Weighted clusters for the spin-1/2 Heisenberg model on a modulated hyperoctagon lattice, J = (0.2, 0.6, −1)

Spins 1/2 sit on an infinite hyperoctagon lattice with a periodic pattern of couplings. Its 3D cell has eight sites (A1 to A3, B, C1 to C3, D), and D(0,1,0) is D shifted by (0,1,0) cells. Each cell's twelve bonds form three symmetry classes:
class 1, J₁ = 0.2: A1–B, A2–B, A3–B (making three-arm stars)
class 2, J₂ = 0.6: C1–D(0,1,0), C2–D, C3–D(1,0,1) (making three-arm stars)
class 3, J₃ = −1: A1–C1, A1–C2, A2–C2(1,0,0), A2–C3, A3–C1(0,0,1), A3–C3(0,1,0) (making chains)
H = Σ J Sᵢ·Sⱼ counts each bond once, with ħ = 1. Bound the ground-state energy per site, e.

Bounds are rounded outwards (lower ones down, upper ones up). Unless stated otherwise, gaps and percentages come from the printed numbers.

Let c₁, c₂, c₃ be the means of ⟨S·S⟩ over each class. Then e = 0.075 c₁ + 0.225 c₂ − 0.75 c₃. Adding angular momenta shows −c₃ ≥ −1/4 on a bond, 3c₁ ≥ −5/4 on a three-arm star (B, A1, A2, A3) and 3c₂ ≥ −5/4 on a three-arm star (D, C2, C1(0,−1,0), C3(−1,0,−1)). Multiplying by 0.75, 0.025 and 0.075 and summing gives e ≥ −0.3125.

Any state bounds e from above. These repeat a unit along the given cell vectors, perhaps with commuting or disjoint gates on top, so that interval arithmetic can evaluate them on the infinite lattice.
optimized unit | repeated by | e ≤
eight unentangled spins | (1,0,0) (0,1,0) (0,0,1) | −0.2625 + 10⁻⁶
eight spins with 12 commuting gates exp(−iθSᶻSᶻ), one a bond, in local axes | (1,0,0) (0,1,0) (0,0,1) | −0.2842
one 16-site cluster | (1,0,0) (0,1,0) (0,0,2) | −0.2851
one 16-site cluster joined by two 4-site and two 3-site gates | (1,0,0) (0,1,1) (0,1,−1) | −0.2878

For Anderson's cluster bound, spread one cell's total couplings, 0.6 for c₁, 1.8 for c₂ and −6 for c₃, over the matching terms in a cluster, to make an operator W. Averaged over its symmetry copies, ⟨W⟩ = 8e in the ground state, so e ≥ λ/8 for its lowest eigenvalue λ. The weights can be tuned, and other terms added with weights that cancel over equivalent places, since neither changes that average. These are five of 44 clusters tried with tuned weights, each the best trade-off of bound and simplicity in its size range, except V, picked as a weaker contrast:
I, a class-3 bond with three of its four neighbours and one further site: A1, C1, A3(0,0,−1), B, D(0,1,0), C2(0,1,0)
II, C1 with its three neighbours and four further sites: C1, D(0,1,0), A1, A3(0,0,−1), B, B(0,0,−1), C2(0,1,0), C3(−1,1,−1)
III, a class-3 bond with its four neighbours and five further sites: A1, C1, A3(0,0,−1), B, C2, D(0,1,0), A3, B(0,0,−1), C2(0,1,0), A2, C3(−1,1,−1)
IV, a decagon with three of its ten neighbours: A1, B, A2, C3, A3(0,−1,0), B(0,−1,0), A1(0,−1,0), C1(0,−1,0), D, C2, C3(−1,0,−1), A2(−1,0,0), A3(0,−1,−1)
V, C1 with two of its three neighbours and ten further sites: C1, A1, A3(0,0,−1), B, B(0,0,−1), C2, C3(0,1,−1), A3, A1(0,0,−1), D, D(1,1,0), A2(−1,0,0), A2(0,1,−1)

The table has certified lower bounds on e, with the number of free weights in brackets. The gap is from a row's best bound to the best trial state's energy, relative to that energy's magnitude, 0.2878.
cluster | sites | bonds by class | equal weights | tuned weights | added pair terms | added four-site terms | gap | seconds
I | 6 | 1+2+2 | −0.3233 | −0.3158 (2) | −0.3158 (3) | −0.3157 (4) | 9.7% | 0.1
II | 8 | 2+3+2 | −0.3084 | −0.3036 (1) | −0.3031 (2) | −0.3031 (3) | 5.3% | 0.2
III | 11 | 4+3+3 | −0.3047 | −0.2971 (7) | −0.2958 (22) | not run | 2.8% | 0.8
IV | 13 | 4+3+6 | −0.2998 | −0.2968 (4) | −0.2948 (12) | not run | 2.4% | 2
V | 13 | 4+2+6 | −0.3350 | −0.3280 (3) | −0.3225 (9) | not run | 12% | 2
On IV, tuned weights close 25% of the gap from −0.2998 and added pair terms 17%. The 11 sites of III beat the 13 of V by 0.0267.

Number the sites of III from 1 to 11. Each row's terms share its weight evenly.
for | terms | equal weight | mean in a ground state of that W | tuned weight
c₁ | 1–4 | 0.15 | −0.217 | 0.33
c₁ | 3–8 | 0.15 | −0.439 | 0.05
c₁ | 4–7 | 0.15 | −0.472 | 0.11
c₁ | 4–10 | 0.15 | −0.472 | 0.11
c₂ | 2–6 | 0.6 | −0.265 | 0.94
c₂ | 6–9 | 0.6 | −0.465 | 0.43
c₂ | 6–11 | 0.6 | −0.465 | 0.43
c₃ | 1–2 | −2 | 0.245 | −3.23
c₃ | 1–5 | −2 | 0.249 | −0.74
c₃ | 2–3 | −2 | 0.245 | −2.03
Equal weights let c₂ be −0.465 on 6–11 but −0.265 on the equivalent 2–6. Tuning gives these two terms the weights 0.43 and 0.94, and both means become −0.389 in a mixture of the tuned W's lowest states. For total Sᶻ = 1/2, 3/2, 5/2, 7/2, 9/2, W's lowest levels are −2.3762, −2.3762, −2.3762, −2.3470, −2.0205, and no other sector goes below the least of them. With these rounded weights, interval Cholesky factorization proves W ≥ −2.3763, so e ≥ −0.2971.

That optimum still tells apart operators that the lattice makes equivalent. Added terms equalize the sets (a), (b) and (c) in turn, each the best of up to four tried, using four of the 15 further free weights.
set | added terms | mean just before its turn | weight
(a) | S·S on 4–6 | 0.182 | −0.105
(a) | S·S on 6–8 | 0.223 | 0.105
(b) | S·S on 2–10 | 0.226 | −0.285
(b) | S·S on 5–7 | 0.246 | 0.285
(c) | S·S on 1–7 | 0.231 | −0.349
(c) | S·S on 1–10 | 0.245 | 0.323
(c) | S·S on 7–10 | 0.240 | 0.026
The ten earlier weights are now 0.305, 0.072, 0.095, 0.128, 0.956, 0.422, 0.422, −2.793, −1.092, −2.115. With this rounding, W ≥ −2.3687, so e ≥ −0.2961, a gain of 0.001. With unrounded weights, the three steps bring 37%, 18% and 45% of the gain. The table's −0.2958 comes from a separate certificate, with all 22 free weights tuned to seven decimals.

The best lower bound is the table's entry for IV with added pair terms, whose certificate isn't printed. So −0.2948 ≤ e ≤ −0.2878, which is 0.0253 to 0.0323 below the unentangled state's −0.2625. Quantum Monte Carlo on 1728 sites at temperature 1/40 gives an uncertified −0.2892 ± 0.0001, 80% of the way from the lower bound to the upper.
uncertified mean | optimum of cluster IV | best trial state | difference × coefficient in e
c₁ | −0.3903 | −0.3306 | 0.0045
c₂ | −0.3812 | −0.3844 | −0.0007
c₃ | 0.2397 | 0.2354 | 0.0032
The last column adds up to 0.0070, which is cluster IV's gap.

Retuning cluster IV, without added terms, at other values of J₂ gives these bounds, beside its uncertified means:
J₂ | e ≥ | c₁ | c₂ | c₃
0 | −0.2151 | −0.39 | 0.24 | 0.25
0.2 | −0.2408 | −0.40 | −0.36 | 0.25
0.4 | −0.2684 | −0.41 | −0.37 | 0.24
0.8 | −0.3259 | −0.42 | −0.39 | 0.24
1 | −0.3554 | −0.42 | −0.40 | 0.23
1.4 | −0.4153 | −0.42 | −0.40 | 0.23
Used as a trial state at another J₂, the original ground state has energy e + (0.375 c₂)(J₂ − 0.6), which can't be below that row's bound. Since e ≤ −0.2878, J₂ = 1.4 gives c₂ ≥ (−0.4153 + 0.2878)/0.3 ≥ −0.425 and J₂ = 0 gives c₂ ≤ (−0.2151 + 0.2878)/(−0.225) ≤ −0.323.